15 electrons in a three-dimensional parabolic dot

N = 15 electrons have H = Σ½(pᵢ² + rᵢ²) + ΣV(rᵢⱼ) on ℝ³, in oscillator units, with V = 4/r for each of 105 pair distances r. This is Hooke's atom with ω = 1/16 in atomic units. E is the ground-state energy.

Bounds are rounded outwards (lower ones down, upper ones up), and the constants in the tangent bound in the safe direction. Gaps come from the printed numbers.

Filling shells gives 2 × 1.5 + 6 × 2.5 + 7 × 3.5 = 42.5 for V = 0, of which 41 is internal. Keeping fractions x of the internal kinetic energy and y of the trap leaves 41√(xy).

Tangent: convexity in r² gives 1/r ≥ 3/(2 × 4.1) − r²/(2 × 4.1³). Over 105 pairs that uses 15 × 4/4.1³ ≤ 0.87057 of the trap, so E ≥ 1.5 + 41√0.12943 + 630/4.1, at least 169.90.

Pairs: give them 0.9 of the kinetic energy and 0.99 of the trap, as 1.8p²/15 + 0.99r²/30 + 4/r each. Its levels are certified to be at least 1.6380 if even and 1.6539 if odd, and the Young diagram [2⁷,1] allows the most even pairs, (105 − 42)/2 = 31.5. So E ≥ 1.5 + 41√(0.1 × 0.01) + 31.5 × 1.6380 + 73.5 × 1.6539 ≥ 175.95. Giving them everything, as Hall and Post do, yields 176.03, which is better.

Onsager: centre a countercharge 15 on the centre of mass, ρ = 0, filling a ball of radius 4.05. Its potential is at least 22.5(1 − ρ²/49.2075)/4.05, and its self-energy is 135/4.05. Spreading each electron in a ball of radius 4.05/∛15 costs at most 0.9∛15/4.05. As field energy is positive, ΣV + 0.90320 × ½Σρᵢ² ≥ 4 × (50.000 − 8.221) up to rounding, so E ≥ 1.5 + 41√0.09680 + 167.116, at least 181.37.

From above, average the C(12, 7) determinants of least quanta at internal frequency Ω. By relative quanta q, with 1/r in units of √(Ω/2π):
q | pairs | ⟨1/r⟩ | product
0 | 2625/176 | 2 | 29.830
1 | 4755/88 | 4/3 | 72.045
2 | 615/44 | 7/6 | 16.307
3 | 1785/88 | 1 | 20.284
4 | 315/176 | 11/12 | 1.641
The sum is 140.107, so the energy is 1.5 + 20.5(Ω + 1/Ω) + 223.578√Ω, and Ω = 0.3 gives E ≤ 198.45.

Relative to the shift 198.45 − 42.5, the gaps are 18% for the tangent, 14% for pairs and 11% for Onsager, so 181.37 ≤ E ≤ 198.45.

For other N:
N | free | tangent point | tangent bound | radius | Onsager | Ω | upper
7 | 15.5 | 3.25 | 46.28 | 3.25 | 46.95 | 0.38 | 53.41
14 | 39 | 4 | 151.25 | 4 | 160.79 | 0.31 | 176.53
16 | 46 | 4.15 | 189.38 | 4.15 | 202.98 | 0.29 | 221.37
30 | 105 | 5.05 | 545.36 | 5.05 | 603.66 | 0.24 | 642.56